Bounds from concavity in the spinless t–V model on the dimerized chain at n = 1/2

Spinless fermions move on an infinite one-dimensional lattice with sites A and B in each cell. Each cell's bonds, with the far end's cell offset in brackets, are of two types:
  α (strong): A–B, with t = 1, V = 1
  β (weak): B–A(1), with t = 0.8, V = 0.8
Each site has two bonds.

  H = Σ_bonds [−t T_ij + V q_i q_j],

with T_ij = c†_i c_j + h.c. and q_i = n_i − ½. There are n = 1/2 fermions per site, or 1 per cell, and e is the ground-state energy per site. Let x = 0.8 be the hopping on the β bonds. What do energy bounds at other values of x prove about w = ⟨∂H/∂x⟩ per site, in any ground state at x = 0.8?

Bounds on e and w are rounded outwards (lower ones down, upper ones up). Gaps come from the printed numbers.

Here w = −0.5⟨T_ij on β bonds⟩, averaged over equivalent terms. The ground state at x = 0.8 is a trial state at any other x, so e(x) ≤ e(0.8) + (x − 0.8)w. A lower bound at a larger x therefore limits w from below, and one at a smaller x from above.

Lower bounds come from Anderson's argument. In a symmetry-averaged state equivalent terms have equal means, so one cell of H has the same mean as any cluster operator h with the same total coefficient for each type of term. That mean is at least the lowest level of h over all particle numbers. All sites are equivalent. The coefficients are optimized on the sites A0 B0 A1 B1 A2 B2, and then on A0 B0 A1 B1 A2 B2 A3 B3 A4 B4 A5 B5 A6, in 2 s a point. Sites are named by position, so B1 is site B of cell 1. Upper bounds are from matrix-product states of bond dimension up to 50. The gap between the two is given relative to the energy that the upper bound gains over uncorrelated sites, filled at random. These have energy 0.

At x = 0.8, with sites numbered from 1 as listed, the coefficients on six sites round to
  h = −0.27(T_12 + T_56)/2 − 0.73 T_34 − 0.8(T_23 + T_45)/2 + 0.32(q_1 q_2 + q_5 q_6)/2 + 0.68 q_3 q_4 + 0.8(q_2 q_3 + q_4 q_5)/2.
With 0, 1, 2, … fermions the lowest levels are about 0.45, −0.96, −1.34, −1.440, −1.34, −0.96, 0.45. The proved minimum gives e ≥ −1.4405/2 ≥ −0.7203.

At x = 1.6, the coefficients on six sites round to
  h = −0.39(T_12 + T_56)/2 − 0.61 T_34 − 1.6(T_23 + T_45)/2 + 0.42(q_1 q_2 + q_5 q_6)/2 + 0.58 q_3 q_4 + 0.8(q_2 q_3 + q_4 q_5)/2.
The levels are about 0.45, −1.15, −1.962, −2.006, −1.962, −1.15, 0.45. The proved minimum gives e ≥ −2.0063/2 ≥ −1.0032.

The table's other lower bounds, including all those on 13 sites, come from separate certificates that are not shown. Unless stated otherwise, what follows uses the better lower bound in each row.
x | lower bound, 6 sites | lower bound, 13 sites | upper bound | gap
0 | −0.6306 | −0.6301 | – | –
0.2 | −0.6350 | −0.6340 | – | –
0.4 | −0.6500 | −0.6460 | −0.6459 | 0.015%
0.6 | −0.6779 | −0.6668 | – | –
0.8 | −0.7203 | −0.6982 | −0.6968 | 0.20%
1.2 | −0.8444 | −0.8125 | – | –
1.6 | −1.0032 | −0.9805 | −0.9796 | 0.092%
2.4 | −1.3643 | −1.3533 | – | –
3.2 | −1.7464 | −1.7402 | – | –

The chords from x = 0.8 are:
  to 0: w ≤ (−0.6968 + 0.6301)/0.8 ≤ −0.083
  to 0.2: w ≤ (−0.6968 + 0.6340)/0.6 ≤ −0.104
  to 0.4: w ≤ (−0.6968 + 0.6460)/0.4 ≤ −0.127
  to 0.6: w ≤ (−0.6968 + 0.6668)/0.2 ≤ −0.150
  to 1.2: w ≥ (−0.8125 + 0.6968)/0.4 ≥ −0.290
  to 1.6: w ≥ (−0.9805 + 0.6968)/0.8 ≥ −0.355
  to 2.4: w ≥ (−1.3533 + 0.6968)/1.6 ≥ −0.411
  to 3.2: w ≥ (−1.7402 + 0.6968)/2.4 ≥ −0.435
So −0.290 ≤ w ≤ −0.150, from x = 1.2 and 0.6. The trial state has −0.179 (uncertified). With six sites the range is −0.369 to −0.117.

At x = 0.4 the best chords go to 0.6 and 0.2: w ≥ (−0.6668 + 0.6459)/0.2 ≥ −0.105 and w ≤ (−0.6459 + 0.6340)/0.2 ≤ −0.059, against −0.081 in the trial state.
At x = 1.6 the best chords go to 2.4 and 1.2: w ≥ (−1.3533 + 0.9796)/0.8 ≥ −0.468 and w ≤ (−0.9796 + 0.8125)/0.4 ≤ −0.417, against −0.449 in the trial state.
Thus w falls by at least 0.312 from x = 0.4 to 1.6. Concavity also fills in the table: e(1) is at least the average of −0.6982 and −0.8125, so at least −0.7554, and at most −0.6968 + 0.2 × (−0.150) ≤ −0.7268.